24 free fermions in a polyomino of 13 squares

· A · · ·
· B C D ·
E F G H I
J K L M ·

A to M are unit squares. Spinless fermions fill the lowest 24 levels λₙ of the continuum −∇² in their union, which has hard walls. Bound each level and the total energy. Do these levels obey Pólya's conjecture?

Bounds are rounded outwards (lower ones down, upper ones up), and the levels' ratios to Pólya's bound are rounded down. Gaps and percentages come from the printed bounds.

With area 13, the Li–Yau bound on the sum is 2π×24²/13 ≥ 278.3. Cutting the region into rectangles, and freeing each side that isn't entirely wall, lowers every level. A rectangle's levels are π² times the sum of (half-waves/length)² along x and y:

piece | size | hard on | levels/π²
AB | 1×2 | left, top | (1/2)² + (1/4)² = 5/16; (1/2)² + (3/4)² = 13/16; (1/2)² + (5/4)² = 29/16; (3/2)² + (1/4)² = 37/16; too high: (3/2)² + (3/4)² = 45/16
CD | 2×1 | right, top | (1/4)² + (1/2)² = 5/16; (3/4)² + (1/2)² = 13/16; (5/4)² + (1/2)² = 29/16; (1/4)² + (3/2)² = 37/16; too high: (3/4)² + (3/2)² = 45/16
EFGHJKLM | 4×2 | left, bottom | (1/8)² + (1/4)² = 5/64; (3/8)² + (1/4)² = 13/64; (5/8)² + (1/4)² = 29/64; (1/8)² + (3/4)² = 37/64; (3/8)² + (3/4)² = 45/64; (7/8)² + (1/4)² = 53/64; (5/8)² + (3/4)² = 61/64; (7/8)² + (3/4)² = 85/64; (9/8)² + (1/4)² = 85/64; (1/8)² + (5/4)² = 101/64; (3/8)² + (5/4)² = 109/64; (9/8)² + (3/4)² = 117/64; (5/8)² + (5/4)² = 125/64; (11/8)² + (1/4)² = 125/64; (7/8)² + (5/4)² = 149/64; too high: (11/8)² + (3/4)² = 157/64
I | 1×1 | right, bottom, top | (1/2)² + 1 = 5/4; too high: (3/2)² + 1 = 13/4

Hard partitions raise every level:

piece | size | levels/π²
A, I | 1×1 | 1 + 1 = 2; too high: 1 + 2² = 5
BCDFGHKLM | 3×3 | (1/3)² + (1/3)² = 2/9; (1/3)² + (2/3)² = 5/9; (2/3)² + (1/3)² = 5/9; (2/3)² + (2/3)² = 8/9; (1/3)² + 1 = 10/9; 1 + (1/3)² = 10/9; (2/3)² + 1 = 13/9; 1 + (2/3)² = 13/9; (1/3)² + (4/3)² = 17/9; (4/3)² + (1/3)² = 17/9; 1 + 1 = 2; (2/3)² + (4/3)² = 20/9; (4/3)² + (2/3)² = 20/9; 1 + (4/3)² = 25/9; (4/3)² + 1 = 25/9; (1/3)² + (5/3)² = 26/9; (5/3)² + (1/3)² = 26/9; (2/3)² + (5/3)² = 29/9; (5/3)² + (2/3)² = 29/9; too high: (4/3)² + (4/3)² = 32/9
EJ | 1×2 | 1 + (1/2)² = 5/4; 1 + 1 = 2; 1 + (3/2)² = 13/4; too high: 2² + (1/2)² = 17/4

Crouzeix–Raviart levels μₙ on triangles of diameter at most h give 1/λₙ ≤ 1/μₙ + (0.1893h)² (Liu). This proves λ₃₀ ≥ 36.6, which lets the Lehmann–Goerisch method turn 29 piecewise polynomial Ritz functions into lower bounds. Level by level, there are four lower bounds and two upper ones:

n | ≥ cut | ≥ enclosing 5×4 box | ≥ Liu | ≥ Lehmann | ≤ Ritz | ≤ partitioned
1 | 0.77 | 1.01 | 1.86 | 1.87407 | 1.87409 | 2.20
2 | 2.00 | 2.19 | 3.91 | 3.92922 | 3.92923 | 5.49
3 | 3.08 | 2.86 | 5.17 | 5.19225 | 5.19226 | 5.49
4 | 3.08 | 4.04 | 6.49 | 6.52011 | 6.52012 | 8.78
5 | 4.47 | 4.16 | 8.26 | 8.31858 | 8.31860 | 10.97
6 | 5.70 | 5.94 | 9.79 | 9.85929 | 9.85931 | 10.97
7 | 6.93 | 6.02 | 10.14 | 10.21274 | 10.21277 | 12.34
8 | 8.01 | 6.93 | 11.84 | 11.92078 | 11.92080 | 14.26
9 | 8.01 | 7.13 | 12.64 | 12.71933 | 12.71936 | 14.26
10 | 8.17 | 8.78 | 13.74 | 13.84562 | 13.84565 | 18.65
11 | 9.40 | 9.10 | 15.06 | 15.16235 | 15.16237 | 18.65
12 | 12.33 | 10.26 | 15.66 | 15.77034 | 15.77037 | 19.74
13 | 13.10 | 10.48 | 17.60 | 17.74528 | 17.74531 | 19.74
14 | 13.10 | 11.44 | 18.40 | 18.56976 | 18.56979 | 19.74
15 | 15.57 | 11.86 | 19.60 | 19.73920 | 19.73921 | 19.74
16 | 16.80 | 12.33 | 20.14 | 20.36220 | 20.36229 | 21.94
17 | 17.88 | 13.42 | 21.01 | 21.19513 | 21.19516 | 21.94
18 | 17.88 | 14.82 | 23.27 | 23.54716 | 23.54726 | 27.42
19 | 18.04 | 15.42 | 24.47 | 24.75690 | 24.75707 | 27.42
20 | 19.27 | 15.81 | 25.01 | 25.25162 | 25.25186 | 28.52
21 | 19.27 | 16.18 | 26.07 | 26.37982 | 26.38004 | 28.52
22 | 22.82 | 16.67 | 27.43 | 27.78961 | 27.78994 | 31.81
23 | 22.82 | 17.00 | 28.26 | 28.62593 | 28.62633 | 31.81
24 | 22.97 | 18.97 | 29.62 | 30.00551 | 30.00624 | 32.08

Below, bracketing sums the cut and partitioned columns, and the finer Liu row and the last row sum theirs. The other rows are separate runs. Rows with a polynomial degree use Lehmann–Goerisch and Ritz, on meshes that are plain or graded towards the re-entrant corners. Liu's totals are compared with the last upper bound.

method | size | total ≥ | total ≤ | gap/upper | time
bracketing | 4 and 4 pieces | 291 | 453 | 36% | –
Liu, h = 0.35 | 588 edges | 350.0 | – | 12% | 60 ms
Liu, h = 0.088 | 9840 edges | 395.4 | – | 0.98% | 1.4 s
degree 2 | 173 functions | no bound, as Ritz value 29 is 38.05 | 416.9 | – | 20 ms
degree 3 | 415 functions | 396.2 | 400.4 | 1.0% | 60 ms
degree 3, graded | 823 functions | 397.7 | 399.9 | 0.55% | 70 ms
degree 5, graded | 3531 functions | 399.2928 | 399.2955 | 0.00068% | 0.3 s

Pólya's λₙ ≥ 4πn/13 holds for all 24: in order, the levels are at least 1.93, 2.03, 1.79, 1.68, 1.72, 1.69, 1.50, 1.54, 1.46, 1.43, 1.42, 1.35, 1.41, 1.37, 1.36, 1.31, 1.28, 1.35, 1.34, 1.30, 1.29, 1.30, 1.28, 1.29 times as high. Summed, it would give 289.9, or 73% of the last upper bound.